H⁻ in a trap, lowest ³Pᵉ state: a lower bound from the local energy, built term by term

Electrons 1 and 2 move around a fixed nucleus of charge 1. Their distances from it are a and b, and from each other u, and ∇ acts on the coordinates of both. A harmonic trap of frequency 0.25 pulls both towards the nucleus. E is the lowest level with orbital angular momentum 1 and even parity. In atomic units
  H = −∇²/2 + V, with V = −1/a − 1/b + 1/u + a²/32 + b²/32.
A large variational calculation gives E ≈ 0.715536 (computed). The task is to prove a lower bound without a basis set.

Use Hylleraas's coordinates s = a + b, t = a − b and u. Let p = ab, and let c = (a² + b² − u²)/(2ab) be the cosine of the angle at the nucleus. So V = 1/u − s/p + s²/64 + t²/64, and the configurations are |t| ≤ u ≤ s. The Cartesian coordinates x₁, y₁, x₂, y₂ are measured from the nucleus. The lowest state with angular momentum 0 about the z axis is unique and has no nodes beyond those that its symmetry forces, so it is χ times a function of s, t and u that is even in t, where χ = x₁y₂ − y₁x₂. As ∇²χ = 0, ∇²(χf) = χΔf, where Δf = ∇²f + 2∇χ·∇f/χ. Then
  |∇s|² = 2, |∇t|² = 2, |∇u|² = 2, ∇s·∇t = 0, ∇s·∇u = s(1 − c)/u, ∇t·∇u = t(1 + c)/u, Δs = 4s/p, Δt = −4t/p, Δu = 8/u.

The local energy of φ = χ exp(−S) is
  W = Hφ/φ = V + ΔS/2 − |∇S|²/2.
For any state ψ of this form, integration by parts gives ⟨ψ|H − W|ψ⟩ = ∫|∇ψ − ψ∇φ/φ|²/2 ≥ 0, so E ≥ inf W (Barta's inequality). Here S must be finite inside the region. It may have cusps, but no kink across a surface, which would add a delta function to W. W is concave in the coefficients of S, so optimizing them is a convex problem with one constraint for each configuration, and only a few constraints are active. Adding a multiple of f to S changes W at the rate Δf/2 − ∇S·∇f. It can raise the best bound by at most its coefficient times the sum of these rates, weighted by the active constraints' Lagrange multipliers. Limits are for ε → 0⁺. Where W diverges, the constraint is that its leading coefficient is not negative, and the rates are those of that coefficient. The rates use the printed coefficients. Multipliers and optimized values are only computed. The multipliers add up to 1, apart from those where W diverges, and negligible ones are left out. “Proved” means that W ≥ the bound, with its denominators cleared, was verified rigorously for all configurations by Bernstein subdivision. Proved bounds are rounded down, and the gaps and their percentages come from the bounds and E as printed.

Start with S = αs + βu + γ(a² + b²), for which
  W = (4β + 1)/u + 10γ − β² + (2α − 1)s/p + s²/64 + t²/64 − (α + γa + γb)² − (γa − γb)² − βs(1 − c)(α + γa + γb)/u − βt(1 + c)(γa − γb)/u.
With γ = 0.084, β = −0.11 and α = 0.5, E ≥ 0.668 is proved, which leaves a gap of 0.048 to the computed E.
At the optimum, the active constraints are:
  (1) s = 5.6, t = 0, u = 3.74 (84° apart as seen from the nucleus): multiplier 1
  (2) s = 5 + ε, t = 5, u = 5 (electron 2 at the nucleus, in line on the same side of the nucleus): εW → 4α − 2, multiplier 0.089
Constraint (1) lies on t = 0, where
  W = −β²(s² − u²)/s² + 4(2α − 1)/s + (4β + 1)/u + 10γ + s²/64 − (α + βu/s + γs)².

Each new term comes from a scan of simple ones, with constants sized from the variational wave function. Every candidate in turn is added, with all the coefficients roughly optimized, and one is picked by how much of the gap it closes, with a penalty for a long Δf. The other candidates shown are sampled afterwards, favouring those that gain, but leaving out any that beat it or nearly tie. Pairs of the candidates shown are tried too, though some may be skipped. A pair is kept only if it looks clearly better than those tried that include the term picked and have no tiny coefficient. The search also tries dropping a term that it added earlier, or changing any constant in it. These tries are reported only when they are adopted.

Round 1. About 100 candidates are tried for a term δf, including these:
  f = t²/(1 + u)², Δf = 4/(1 + u)² − 8t²/(p(1 + u)²) − 8t²(3 + c)/(u(1 + u)³) + 12t²/(1 + u)⁴.
  f = s², Δf = 4 + 8s²/p.
  f = t⁴/s³, Δf = 24t²/s³ + 24t⁴/s⁵ − 28t⁴/(s³p).
  f = ln(20 + a²) + ln(20 + b²), Δf = 10/(20 + a²) − 4a²/(20 + a²)² + 10/(20 + b²) − 4b²/(20 + b²)².
  f = t²u/s², Δf = 8t²(1 + c)/(s²u) + 4u/s² + 12t²u/s⁴ − 16t²u/(s²p).
With all the coefficients optimized again:
  f | rates at (1), (2) | weighted sum | best δ | bound
  t²/(1 + u)² | 0.089, −1.1 | −0.0089 | no gain (meaning under about 1% of what is left to gain)
  s² | −2.1, 40 | 1.5 | no gain
  t⁴/s³ | 0, −28 | −2.5 | −0.034 | 0.686
  ln(20 + a²) + ln(20 + b²) | −0.042, 0 | −0.042 | −0.57 | 0.684
  t²u/s² | 0.24, −16 | −1.2 | −0.023 | 0.676
Keep t⁴/s³, so that S = αs + βu + γ(a² + b²) + δt⁴/s³.
With δ = −0.04, γ = 0.095, β = −0.097 and α = 0.44, E ≥ 0.685 is proved, which leaves a gap of 0.031.
At the optimum, the active constraints are:
  (1) s = 4.87, t = 2.39, u = 3.4 (69° apart as seen from the nucleus): multiplier 0.528
  (2) s = 5.9, t = 0, u = 4.4 (96° apart as seen from the nucleus): multiplier 0.47
  (3) s = 5, t = 2.9, u = 2.9 (in line on the same side of the nucleus): multiplier 0.002
Constraint (3) lies on u = t, where
  W = 12δt²/s³ + 12δt⁴/s⁵ + (4β + 1)/t + 10γ + s²/64 + t²/64 + 4(2α − 1)s/(s² − t²) − 56δt⁴/(s³(s² − t²)) − (α + 0.5γ(s + t) + 0.5γ(s − t) − 3δt⁴/s⁴)² − (β + 0.5γ(s + t) − 0.5γ(s − t) + 4δt³/s³)².

Round 2. About 100 candidates are tried for a term ηf, including these:
  f = su, Δf = 2s(5 − c)/u + 4su/p.
  f = ln(1 + a) + ln(1 + b), Δf = 4/(a(1 + a)) − 1/(1 + a)² + 4/(b(1 + b)) − 1/(1 + b)².
  f = ln(5 + u²), Δf = 20/(5 + u²) − 8u²/(5 + u²)².
  f = t²/(10 + s²), Δf = 4/(10 + s²) − 8t²/(p(10 + s²)) − 4t²/(10 + s²)² − 8s²t²/(p(10 + s²)²) + 16s²t²/(10 + s²)³.
  f = t², Δf = 4 − 8t²/p.
  f = t²/(s + u), Δf = 4(s²u − 4st² − 7t²u)/(u(s + u)(s² − t²)).
With all the coefficients optimized again:
  f | rates at (1), (2), (3) | weighted sum | best η | bound
  su | 4.0, −3.0, 7.0 | 0.72 | 0.00099 | 0.6868
  ln(1 + a) + ln(1 + b) | 0.18, −0.19, 0.29 | 0.0063 | 0.10 | 0.6868
  ln(5 + u²) | 0.086, −0.19, 0.43 | −0.043 | −0.12 | 0.6895
  t²/(10 + s²) | −0.14, 0.045, −0.24 | −0.053 | −0.017 | 0.6869
  t² | −4.6, 2, −7.8 | −1.5 | −0.00043 | 0.6867
  t²/(s + u) | −0.63, 0.19, −1.3 | −0.25 | −0.0060 | 0.6872
Keep ln(5 + u²), so that S = αs + βu + γ(a² + b²) + δt⁴/s³ + η ln(5 + u²).
With η = −0.1, δ = −0.05, γ = 0.095, β = −0.055 and α = 0.436, E ≥ 0.689 is proved, which leaves a gap of 0.027.
At the optimum, the active constraints are:
  (1) s = 5.9, t = 0.1, u = 5.2 (124° apart as seen from the nucleus): multiplier 0.46
  (2) s = 4.81, t = 2.12, u = 3.47 (79° apart as seen from the nucleus): multiplier 0.29
  (3) s = 4.99, t = 2.71, u = 2.71 (in line on the same side of the nucleus): multiplier 0.25

Round 3. About 100 candidates are tried for a term ζf, including these:
  f = t²u/s².
  f = t²/(1 + u)².
  f = t²/u, Δf = −4t²(2 + c)/u³ + 4/u − 8t²/(up).
  f = ln(5 + s), Δf = 4s/(p(5 + s)) − 2/(5 + s)².
With all the coefficients optimized again:
  f | rates at (1), (2), (3) | weighted sum | best ζ | bound
  t²u/s² | 0.30, −0.32, 0.19 | 0.093 | 0.026 | 0.6911
  t²/(1 + u)² | 0.052, −0.18, −0.98 | −0.27 | −0.041 | 0.6982
  t²/u | 0.38, −1.0, −4.2 | −1.2 | −0.0090 | 0.6970
  ln(5 + s) | −0.053, 0.028, 0.033 | −0.0080 | −0.14 | 0.6903
Keep t²/(1 + u)², so that S = αs + βu + γ(a² + b²) + δt⁴/s³ + η ln(5 + u²) + ζt²/(1 + u)².
With ζ = −0.04, η = −0.23, δ = −0.03, γ = 0.095, β = −0.02 and α = 0.437, E ≥ 0.6977 is proved, which leaves a gap of 0.018.
At the optimum, the active constraints are:
  (1) s = 5.81, t = 0.02, u = 3.52 (75° apart as seen from the nucleus): multiplier 0.6
  (2) s = 6.02, t = 0, u = 6 (171° apart as seen from the nucleus): multiplier 0.24
  (3) s = 4.5, t = 2.1, u = 2.8 (55° apart as seen from the nucleus): multiplier 0.1
  (4) s = 1.57, t = 0.75, u = 1.57 (in line on opposite sides of the nucleus): multiplier 0.06

Round 4. About 100 candidates are tried for a term κf, including these:
  f = ln(20 + a²) + ln(20 + b²).
  f = ln(30 + s²), Δf = 4/(30 + s²) + 8s²/(p(30 + s²)) − 8s²/(30 + s²)².
  f = ln(3 + s + u), Δf = 8/(u(3 + s + u)) + 4s/(p(3 + s + u)) − 4/(3 + s + u)² − 2s(1 − c)/(u(3 + s + u)²).
  f = u³/s, Δf = 6u(5 + c)/s + 4u³/s³ − 4u³/(sp).
With all the coefficients optimized again:
  f | rates at (1), (2), (3), (4) | weighted sum | best κ | bound
  ln(20 + a²) + ln(20 + b²) | −0.066, −0.081, 0.085, 0.40 | −0.027 | −0.47 | 0.7090
  ln(30 + s²) | −0.086, −0.096, 0.12, 0.60 | −0.027 | −0.64 | 0.7028
  ln(3 + s + u) | −0.0454, −0.130, 0.116, 1.07 | 0.017 | 0.20 | 0.7001
  u³/s | 4.4, −16, 7.2, 0.64 | −0.44 | no gain
Keep ln(20 + a²) + ln(20 + b²), so that S = αs + βu + γ(a² + b²) + δt⁴/s³ + η ln(5 + u²) + ζt²/(1 + u)² + κ(ln(20 + a²) + ln(20 + b²)).
With κ = −0.47, ζ = −0.08, η = −0.24, δ = −0.008, γ = 0.109, β = −0.015 and α = 0.451, E ≥ 0.7087 is proved, which leaves a gap of 0.0068.
At the optimum, the active constraints are:
  (1) s = 4.7, t = 0, u = 2.9 (76° apart as seen from the nucleus): multiplier 0.45
  (2) s = 5.75, t = 2.56, u = 4.16 (79° apart as seen from the nucleus): multiplier 0.38
  (3) s = 6.9, t = 1, u = 6.9 (in line on opposite sides of the nucleus): multiplier 0.14
  (4) s = 2, t = 0.9, u = 2 (in line on opposite sides of the nucleus): multiplier 0.03
  (5) s = 1.01ε, t = ε, u = 1.01ε (both at the nucleus, in line on opposite sides of the nucleus): the coefficient of 1/ε in W, multiplier 0.000016

Round 5. Try other constants in the term ln(5 + u²), written as ln(k + u²):
  k = 1: 0.7085
  k = 2: 0.7106
  k = 10: 0.7029
  k = 30: 0.7027
Keep k = 2, so that S = αs + βu + γ(a² + b²) + δt⁴/s³ + η ln(2 + u²) + ζt²/(1 + u)² + κ(ln(20 + a²) + ln(20 + b²)).
With κ = −0.5, ζ = −0.07, η = −0.16, δ = −0.006, γ = 0.1082, β = −0.0384 and α = 0.46, E ≥ 0.7104 is proved, which leaves a gap of 0.0051.
At the optimum, the active constraints are:
  (1) s = 5.75, t = 2.32, u = 4.22 (84° apart as seen from the nucleus): multiplier 0.58
  (2) s = 5.44, t = 0.1, u = 4.86 (127° apart as seen from the nucleus): multiplier 0.25
  (3) s = 4.09, t = 0, u = 1.94 (57° apart as seen from the nucleus): multiplier 0.16
  (4) s = 1.2, t = 0.42, u = 1.2 (in line on opposite sides of the nucleus): multiplier 0.01
  (5) s = ε + ε², t = ε, u = ε (both at the nucleus, in line on the same side of the nucleus): ε²W → 4α − 28δ − 2, multiplier 0.0031

Round 6. About 35 candidates are tried for a term νf, including these:
  f = ln(10 + s²), Δf = 4/(10 + s²) + 8s²/(p(10 + s²)) − 8s²/(10 + s²)².
  f = t².
  f = ln(1 + u), Δf = 8/(u(1 + u)) − 2/(1 + u)².
  f = s².
  f = u²/(s + u), Δf = 4(5s² − 4su − 3t²)/((s + u)(s² − t²)).
  f = ln(10 + s + u), Δf = 8/(u(10 + s + u)) + 4s/(p(10 + s + u)) − 4/(10 + s + u)² − 2s(1 − c)/(u(10 + s + u)²).
  f = u²/(2 + s), Δf = 20/(2 + s) − 4s(1 − c)/(2 + s)² − 4su²/(p(2 + s)²) + 4u²/(2 + s)³.
With all the coefficients optimized again:
  f | rates at (1), (2), (3), (4), (5) | weighted sum | best ν | bound
  ln(10 + s²) | −0.077, −0.094, 0.12, 1.6, 0 | −0.033 | −0.13 | 0.7122
  t² | −2.9, 2.0, 2, −0.27, 0 | −0.86 | −0.0015 | 0.7112
  ln(1 + u) | −0.0737, −0.144, 0.421, 0.933, 0 | −0.0021 | no gain
  s² | −0.23, −0.73, 5.8, 18, 0 | 0.79 | 0.0015 | 0.7112
  u²/(s + u) | −0.051, −0.42, 0.92, 0.19, −1 | 0.011 | 0.011 | 0.7106
  ln(10 + s + u) | −0.0274, −0.0548, 0.116, 0.722, 0.4 | −0.0026 | no gain
  u²/(2 + s) | 0.00973, −0.705, 1.22, 1.17, 0 | 0.036 | 0.0045 | 0.7107
Keep ln(10 + s²), so that S = αs + βu + γ(a² + b²) + δt⁴/s³ + η ln(2 + u²) + ζt²/(1 + u)² + κ(ln(20 + a²) + ln(20 + b²)) + ν ln(10 + s²).
With ν = −0.13, κ = −0.5, ζ = −0.06, η = −0.15, δ = −0.005, γ = 0.1073, β = −0.043 and α = 0.5005, E ≥ 0.7121 is proved, which leaves a gap of 0.0034.

So far, S = 0.5005s − 0.043u + 0.1073(a² + b²) − 0.005t⁴/s³ − 0.15 ln(2 + u²) − 0.06t²/(1 + u)² − 0.5(ln(20 + a²) + ln(20 + b²)) − 0.13 ln(10 + s²)
gives E ≥ 0.7121. The gap is 7.2% of the first one. Optimized, all the terms give 0.7122, and leaving out one that was added earlier would give:
  without t⁴/s³: 0.7104
  without ln(2 + u²): 0.6997
  without t²/(1 + u)²: 0.7010
  without ln(20 + a²) + ln(20 + b²): 0.7000

The search went further. Those steps are left out, as each gained little or was not proved, but they did lead to a better bound. The best one proved is E ≥ 0.7126, which leaves a gap of 0.0029, and comes from
  S = 0.4866s − 0.072u + 0.1076(a² + b²) − 0.005t⁴/s³ − 0.115 ln(2 + u²) − 0.067t²/(1 + u)² − 0.48(ln(20 + a²) + ln(20 + b²)) − 0.1 ln(10 + s²) + 0.0017u².